44 particles with the logarithmic repulsion −ln r in a periodic 2D cell

44 identical classical particles lie in a periodic cell of area 44, which is a square. They and their images interact by v(r) = −ln r, in a uniform neutralizing background. Enclose e₀, the least value of the energy per particle e.

Bounds, including those on the frustration, are rounded outwards (lower ones down, upper ones up). Gaps come from the printed bounds.

The edges are 6.633, 6.633, and the wave exp(2πik·x) with indices (n₁ n₂) has k² = q/44, where q = n₁² + n₂². Take Ewald's split v = s + w with s = ½E₁(πr²), and let a hat denote the Fourier transform. Then e = b + ½ Σ s(r) + ½ Σ m ŵ(k). The first sum is over a particle's partners and images, averaged over particles, and the second over k ≠ 0, with m = |Σ exp(2πik·x)|²/1936. The constant is b = [−ŝ(0) − w(0)]/2 = −0.680486. Both sums are nonnegative, so e₀ ≥ −0.6805.

A Bravais lattice fits if its reciprocal basis has integer indices with determinant ±44. The best found are:
basis | q | first three r (partners) | ½ Σ s | ½ Σ m ŵ | e, at most
(5 −4) (6 4) | 41, 52 | 0.965 (2), 1.087 (2), 1.215 (2) | 0.01073 | 0.01348 | −0.65627
(2 6) (6 −4) | 40, 52 | 0.953 (2), 1.087 (2), 1.243 (2) | 0.01122 | 0.01417 | −0.65509
(6 −2) (1 7) | 40, 50 | 0.953 (2), 1.066 (2), 1.297 (2) | 0.01148 | 0.01452 | −0.65448
(1 6) (7 −2) | 37, 53 | 0.917 (2), 1.098 (2), 1.348 (2) | 0.01310 | 0.01683 | −0.65055
The best of 304 numerical descents is lower by 0.00206. A particle's nearest partners average 0.45 at 0.95–0.97, 0.18 at 0.98, 0.18 at 1.01, 0.91 at 1.03–1.04, 3.77 at 1.05–1.15 and 0.091 at 1.17, and its verified energy gives e₀ ≤ −0.65833.

Following Delsarte and Yudin, move a function g(x) = Σ g_k cos(2πk·x)/44 from the first sum to the second. Both stay nonnegative if g lies below s summed over images and g_k ≥ −ŵ(k), and the bound rises by [g₀ − g(0)]/2. Linear programs find g, and Taylor bounds on boxes prove the inequality. Gaps are relative to the 0.0222 between b and the upper bound. Unused waves have g_k = 0, so their ½ Σ m ŵ is dropped, which is listed for the best trial on the same scale. The relaxed (dual) optimum can give an unused wave an impossible m ≤ −0.002, and the first with k² < 5.5 is named.
q up to | waves | lower bound | gap | dropped | violated | seconds
13 | 44 | −0.6788 | 92% | 55% | m(4 0) = −0.21 | 0.1
29 | 96 | −0.6730 | 66% | 54% | m(4 4) = −0.39 | 0.2
49 | 148 | −0.6718 | 61% | 39% | m(5 5) = −0.065 | 0.2
98 | 304 | −0.66072 | 11% | under 0.1% | m(8 6) = −0.13 | 0.6
146 | 464 | −0.66043 | 9.5% | under 0.1% | m(12 2) = −0.084 | 0.9
221 | 696 | −0.66043 | 9.5% | under 0.1% | m(12 9) = −0.022 | 0.7
So −0.66043 ≤ e₀ ≤ −0.65833.

Some waves of the best certificate, with m averaged over those related by symmetry (uncertified; 0 means zero within the solvers' tolerance):
indices | number | q | k | ŵ | ŵ + g_k | m, relaxed | m, trial
(1 0) | 4 | 1 | 0.151 | 6.52 | 6.51 | 0 | 2×10⁻⁷
(1 1) | 4 | 2 | 0.213 | 3.04 | 3.02 | 0 | 4×10⁻⁶
(2 0) | 4 | 4 | 0.302 | 1.32 | 1.30 | 0 | 1×10⁻⁶
(4 4) | 4 | 32 | 0.853 | 0.0223 | 0.00909 | 0 | 0.0083
(5 3) | 8 | 34 | 0.879 | 0.0182 | 0.00605 | 0 | 0.0078
(6 0) | 4 | 36 | 0.905 | 0.0149 | 0.00412 | 0 | 3×10⁻⁵
(6 1) | 8 | 37 | 0.917 | 0.0135 | 0.00318 | 0 | 6×10⁻⁶
(6 2) | 8 | 40 | 0.953 | 0.0101 | 0.0012 | 0 | 0.026
(5 4) | 8 | 41 | 0.965 | 0.00914 | 0.0011 | 0 | 0.018
(6 3) | 8 | 45 | 1.011 | 0.00626 | 0 | 0.050 | 0.024
(7 0) | 4 | 49 | 1.055 | 0.00432 | 0 | 0.031 | 0.00048
(5 5) | 4 | 50 | 1.066 | 0.00394 | 0 | 0.20 | 0.47
(7 1) | 8 | 50 | 1.066 | 0.00394 | 0 | 0.19 | 0.063
(6 4) | 8 | 52 | 1.087 | 0.00329 | 0 | 0.21 | 0.0033
(7 2) | 8 | 53 | 1.098 | 0.00300 | 0 | 0.19 | 0.31
(7 3) | 8 | 58 | 1.148 | 0.00192 | 0.00024 | 0 | 0.012
(6 5) | 8 | 61 | 1.177 | 0.00147 | 0.00060 | 0 | 0.0056
(8 0) | 4 | 64 | 1.206 | 0.00113 | 0.00082 | 0 | 0.018
(7 4) | 8 | 65 | 1.215 | 0.00104 | 0.00075 | 0 | 0.00046
(8 1) | 8 | 65 | 1.215 | 0.00104 | 0.00088 | 0 | 0.0082
Over all waves, and from unrounded values, the trial's ½ Σ (ŵ + g_k) m is 59% of the gap, with 9% from (5 3), and its pairs' s − g is the rest.

The infinite triangular crystal has e = −0.660559. This cell provably frustrates it, by between 0.00012 and 0.0023 per particle.